Local energies for a lattice exciton on a graph of five sites and eight bonds

The bonds ⟨ij⟩ are 1–2, 1–3, 2–3, 2–4, 2–5, 3–4, 3–5, 4–5. An electron hops with amplitude −t and a hole with −t′. They have energy U on the same site and V on bonded sites. Enclose the lowest eigenvalue E₀ for
  (a) t = 2; t′ = 2; U = −3; V = −2
  (b) t = 2; t′ = 1; U = −8; V = 0

Bounds are rounded outwards (lower ones down, upper ones up). Percentages come from the rounded numbers as printed.

(a) Let ψ depend on the particles' sites, in the order named. No off-diagonal element is positive, so by Perron–Frobenius some ground state is nonnegative and has every symmetry. Up to the site permutations (2 3) and (4 5), the amplitudes (with their weights) are ψ₁ on [1,1] (1), ψ₂ on [1,2] (2), ψ₃ on [1,4] (2), ψ₄ on [2,1] (2), ψ₅ on [2,2] (2), ψ₆ on [2,3] (2), ψ₇ on [2,4] (4), ψ₈ on [4,1] (2), ψ₉ on [4,2] (4), ψ₁₀ on [4,4] (2), ψ₁₁ on [4,5] (2). The weight w counts the configurations that share an amplitude. H is symmetric for the squared norm Σ wψ², and ⟨H⟩ = Σ wψ(Hψ)/Σ wψ². On the amplitudes, H acts as
  (Hψ)₁ = −3ψ₁ − 4ψ₂ − 4ψ₄
  (Hψ)₂ = −2ψ₁ − 4ψ₂ − 4ψ₃ − 2ψ₅ − 2ψ₆
  (Hψ)₃ = −4ψ₂ − 2ψ₃ − 4ψ₇
  (Hψ)₄ = −2ψ₁ − 4ψ₄ − 2ψ₅ − 2ψ₆ − 4ψ₈
  (Hψ)₅ = −2ψ₂ − 2ψ₄ − 3ψ₅ − 4ψ₆ − 4ψ₇ − 4ψ₉
  (Hψ)₆ = −2ψ₂ − 2ψ₄ − 4ψ₅ − 2ψ₆ − 4ψ₇ − 4ψ₉
  (Hψ)₇ = −2ψ₃ − 2ψ₅ − 2ψ₆ − 6ψ₇ − 2ψ₁₀ − 2ψ₁₁
  (Hψ)₈ = −4ψ₄ − 2ψ₈ − 4ψ₉
  (Hψ)₉ = −2ψ₅ − 2ψ₆ − 2ψ₈ − 6ψ₉ − 2ψ₁₀ − 2ψ₁₁
  (Hψ)₁₀ = −4ψ₇ − 4ψ₉ − 3ψ₁₀ − 4ψ₁₁
  (Hψ)₁₁ = −4ψ₇ − 4ψ₉ − 4ψ₁₀ − 2ψ₁₁
The row sums are −11, −14, −10, −14, −19, −18, −16, −10, −16, −15, −14, so E₀ ≥ −19 (Gershgorin).

For any positive ψ, the lowest level is a weighted average of the entry-by-entry ratios Hψ/ψ, as the overlap of ψ with that nonnegative ground state shows. So the least ratio is a lower bound (Barta), while ⟨H⟩ is an upper bound. ψ = (2, 3, 2, 3, 5, 5, 4, 2, 4, 4, 4) gives Hψ = (−30, −44, −32, −44, −79, −74, −64, −32, −64, −60, −56), with ratios of about −15, −14.67, −16, −14.67, −15.8, −14.8, −16, −16, −16, −15, −14. The least gives E₀ ≥ −16, and ⟨H⟩ = (−60 − 264 − 128 − 264 − 790 − 740 − 1024 − 128 − 1024 − 480 − 448)/(4 + 18 + 8 + 18 + 50 + 50 + 64 + 8 + 64 + 32 + 32) = −2675/174 ≤ −15.3735.

ψ = (8, 11, 8, 11, 20, 19, 16, 8, 16, 15, 14) gives Hψ = (−112, −170, −124, −170, −308, −290, −248, −124, −248, −229, −216), with ratios of about −14, −15.45, −15.5, −15.45, −15.4, −15.26, −15.5, −15.5, −15.5, −15.27, −15.43. The least gives E₀ ≥ −31/2 = −15.5, and ⟨H⟩ = (−896 − 3740 − 1984 − 3740 − 12320 − 11020 − 15872 − 1984 − 15872 − 6870 − 6048)/(64 + 242 + 128 + 242 + 800 + 722 + 1024 + 128 + 1024 + 450 + 392) ≤ −15.4037.

Hence −15.5 ≤ E₀ ≤ −15.4037, a gap of 0.78% of the trial energy's depth below the best unsymmetrized configuration (at −3). Numerically (uncertified) E₀ ≈ −15.4064, so the lower bound has 97% of the slack.

(b) Now
  (Hψ)₁ = −8ψ₁ − 2ψ₂ − 4ψ₄
  (Hψ)₂ = −ψ₁ − ψ₂ − 2ψ₃ − 2ψ₅ − 2ψ₆
  (Hψ)₃ = −2ψ₂ − ψ₃ − 4ψ₇
  (Hψ)₄ = −2ψ₁ − 2ψ₄ − ψ₅ − ψ₆ − 4ψ₈
  (Hψ)₅ = −2ψ₂ − ψ₄ − 8ψ₅ − 3ψ₆ − 2ψ₇ − 4ψ₉
  (Hψ)₆ = −2ψ₂ − ψ₄ − 3ψ₅ − 2ψ₇ − 4ψ₉
  (Hψ)₇ = −2ψ₃ − ψ₅ − ψ₆ − 3ψ₇ − 2ψ₁₀ − 2ψ₁₁
  (Hψ)₈ = −4ψ₄ − 2ψ₈ − 2ψ₉
  (Hψ)₉ = −2ψ₅ − 2ψ₆ − ψ₈ − 3ψ₉ − ψ₁₀ − ψ₁₁
  (Hψ)₁₀ = −4ψ₇ − 2ψ₉ − 8ψ₁₀ − 3ψ₁₁
  (Hψ)₁₁ = −4ψ₇ − 2ψ₉ − 3ψ₁₀
The row sums are −14, −8, −7, −10, −20, −12, −11, −8, −10, −17, −9, so E₀ ≥ −20.

ψ = (2, 2, 1, 2, 5, 3, 2, 1, 2, 3, 2) gives Hψ = (−28, −22, −13, −20, −67, −33, −26, −14, −28, −42, −21), with ratios −14, −11, −13, −10, −13.4, −11, −13, −14, −14, −14, −10.5. The least gives E₀ ≥ −14, and ⟨H⟩ = (−56 − 88 − 26 − 80 − 670 − 198 − 208 − 28 − 224 − 252 − 84)/(4 + 8 + 2 + 8 + 50 + 18 + 16 + 2 + 16 + 18 + 8) = −12.76.

ψ = (5, 5, 3, 4, 14, 7, 6, 3, 6, 10, 5) gives Hψ = (−66, −58, −37, −51, −183, −92, −75, −34, −78, −131, −66), with ratios of about −13.2, −11.6, −12.33, −12.75, −13.07, −13.14, −12.5, −11.33, −13, −13.1, −13.2. The least gives E₀ ≥ −66/5 = −13.2, and ⟨H⟩ = (−330 − 580 − 222 − 408 − 5124 − 1288 − 1800 − 204 − 1872 − 2620 − 660)/(25 + 50 + 18 + 32 + 392 + 98 + 144 + 18 + 144 + 200 + 50) ≤ −12.9017.

Hence −13.2 ≤ E₀ ≤ −12.9017, a gap of 6.1% of the trial energy's depth below the best unsymmetrized configuration (at −8). Numerically E₀ ≈ −12.9175, so the lower bound has 95% of the slack.